An electron in a layer with image forces and an electric field: hypervirial bounds

In effective atomic units, H = −½ d²/dz² − 0.25/z − ½z acts in the 1D continuum region 0 < z < 4, with ψ = 0 on both walls. The 1/z term is the attraction to an image charge. The electric force is 0.5, towards the right wall. Use moments of the density to locate E, the lowest level, and its force on the wall at z = R = 4, meaning −∂E/∂R at fixed potential.

Bounds, including intermediate ones, are rounded outwards (lower ones down, upper ones up), and the e at which the search starts is rounded down. Gaps come from the printed numbers.

With z = 4x and e = 32E, u = ψ obeys −u″ + Qu = eu, where Q = −2/x − 64x. Let ∫u² dx = 1 and w = u′(1)². For g(0) = 0, the commutator with g∂ + ∂g gives ⟨Dg⟩ = g(1)w, where Dg = ½g‴ + 2(e − Q)g′ − Q′g. So
  g = x: w = 2e + 2⟨1/x⟩ + 192⟨x⟩
  g = x²: w = 4e⟨x⟩ + 6 + 320⟨x²⟩
  g = x³: w = 6e⟨x²⟩ + 3 + 10⟨x⟩ + 448⟨x³⟩
  g = x⁴: w = 8e⟨x³⟩ + 12⟨x⟩ + 14⟨x²⟩ + 576⟨x⁴⟩
  g = x⁵: w = 10e⟨x⁴⟩ + 30⟨x²⟩ + 18⟨x³⟩ + 704⟨x⁵⟩
  g = x⁶: w = 12e⟨x⁵⟩ + 60⟨x³⟩ + 22⟨x⁴⟩ + 832⟨x⁶⟩
  g = x⁷: w = 14e⟨x⁶⟩ + 105⟨x⁴⟩ + 26⟨x⁵⟩ + 960⟨x⁷⟩
If Dg > 0 inside and g(1) ≤ 0, the two sides have opposite signs, so no level has that e. Dg is linear in e, so checking two energies excludes all between. The windows below are placed knowing the levels, from local-energy bounds.

The term −½z is at least −2. Removing the wall at z = 4 lowers every level, to the Coulomb level n = 1, so E ≥ −0.25²/(2·1²) − 2 ≥ −2.032. The search therefore starts at e = −66.

g = −x² + 4x³ − 8x⁴ + 5x⁵ has g(1) = 0 and
  x·Dg = e(−4x² + 24x³ − 64x⁴ + 50x⁵) + 6x − 56x² − 282x³ + 1882x⁴ − 4608x⁵ + 3520x⁶.
At e = −66 that is 6x + 208x² − 1866x³ + 6106x⁴ − 7908x⁵ + 3520x⁶, which stays above 5.9x on 0 < x < 1, coming closest near x = 0.
At e = −43 that is 6x + 116x² − 1314x³ + 4634x⁴ − 6758x⁵ + 3520x⁶, which stays above 0.92x on 0 < x < 1, coming closest near x = 0.65.
This excludes −66 ≤ e ≤ −43.

g = 3x − 18x² + 51x³ − 72x⁴ + 37x⁵ + 8x⁶ − 9x⁷ has g(1) = 0 and
  x·Dg = e(6x − 72x² + 306x³ − 576x⁴ + 370x⁵ + 96x⁶ − 126x⁷) + 6 + 45x + 222x² − 5658x³ + 23994x⁴ − 42241x⁵ + 25814x⁶ + 6656x⁷ − 8640x⁸.
At e = −43 that is 6 − 213x + 3318x² − 18816x³ + 48762x⁴ − 58151x⁵ + 21686x⁶ + 12074x⁷ − 8640x⁸, which stays above 1.5 on 0 < x < 1, coming closest near x = 0.05.
At e = −35 that is 6 − 165x + 2742x² − 16368x³ + 44154x⁴ − 55191x⁵ + 22454x⁶ + 11066x⁷ − 8640x⁸, which stays above 0.22 on 0 < x < 1, coming closest near x = 0.70.
This excludes −43 ≤ e ≤ −35.

g = 4x − 47x² + 192x³ − 704x⁴ + 1516x⁵ − 1480x⁶ + 519x⁷ has g(1) = 0 and
  x·Dg = e(8x − 188x² + 1152x³ − 5632x⁴ + 15160x⁵ − 17760x⁶ + 7266x⁷) + 8 + 294x − 5760x² + 20584x³ + 24504x⁴ − 383569x⁵ + 1080758x⁶ − 1231360x⁷ + 498240x⁸.
At e = −22 that is 8 + 118x − 1624x² − 4760x³ + 148408x⁴ − 717089x⁵ + 1471478x⁶ − 1391212x⁷ + 498240x⁸, which stays above 0.87 on 0 < x < 1, coming closest near x = 0.52.
At e = −15 that is 8 + 174x − 2940x² + 3304x³ + 108984x⁴ − 610969x⁵ + 1347158x⁶ − 1340350x⁷ + 498240x⁸, which stays above 0.44 on 0 < x < 1, coming closest near x = 0.18.
This excludes −22 ≤ e ≤ −15.

Local-energy bounds show that the lowest level is the only one between e = −35 and −22, with the next Δ ≈ 32.4 higher. For each degree of g, linear programs extend chains of excluded windows inwards from those two values until the steps become small, each aimed part of the way to the known level and checked exactly. On what is left, any g with g(1) = 1 puts w between the extremes of Dg.
degree | new windows | e ≥ | e ≤ | gap/Δ | w ≥ | w ≤ | seconds
4 | 0 | −35 | −22 | 0.40 | 9 | 93 | 0.06
6 | 2 | −35 | −22 | 0.40 | 52 | 78 | 0.1
8 | 9 | −32.4 | −27.3 | 0.16 | 59.6 | 67.1 | 0.3
10 | 10 | −30.07 | −29.59 | 0.015 | 60.4 | 63.9 | 0.3
12 | 7 | −29.98 | −29.66 | 0.0099 | 60.4 | 62.9 | 0.4
14 | 7 | −29.96 | −29.76 | 0.0062 | 60.5 | 62.3 | 0.5
16 | 8 | −29.95 | −29.80 | 0.0046 | 60.5 | 61.9 | 0.6
The best of these give −0.9360 ≤ E ≤ −0.9312, and the force w/(2R³) = w/128 lies between 0.472 and 0.484.

The eigenfunction has e ≈ −29.94, ⟨1/x⟩ ≈ 1.856, ⟨x⟩ ≈ 0.6081 and ⟨x²⟩ ≈ 0.3982 (uncertified), so the first relation reads w ≈ −59.88 + 3.71 + 116.76 ≈ 60.6.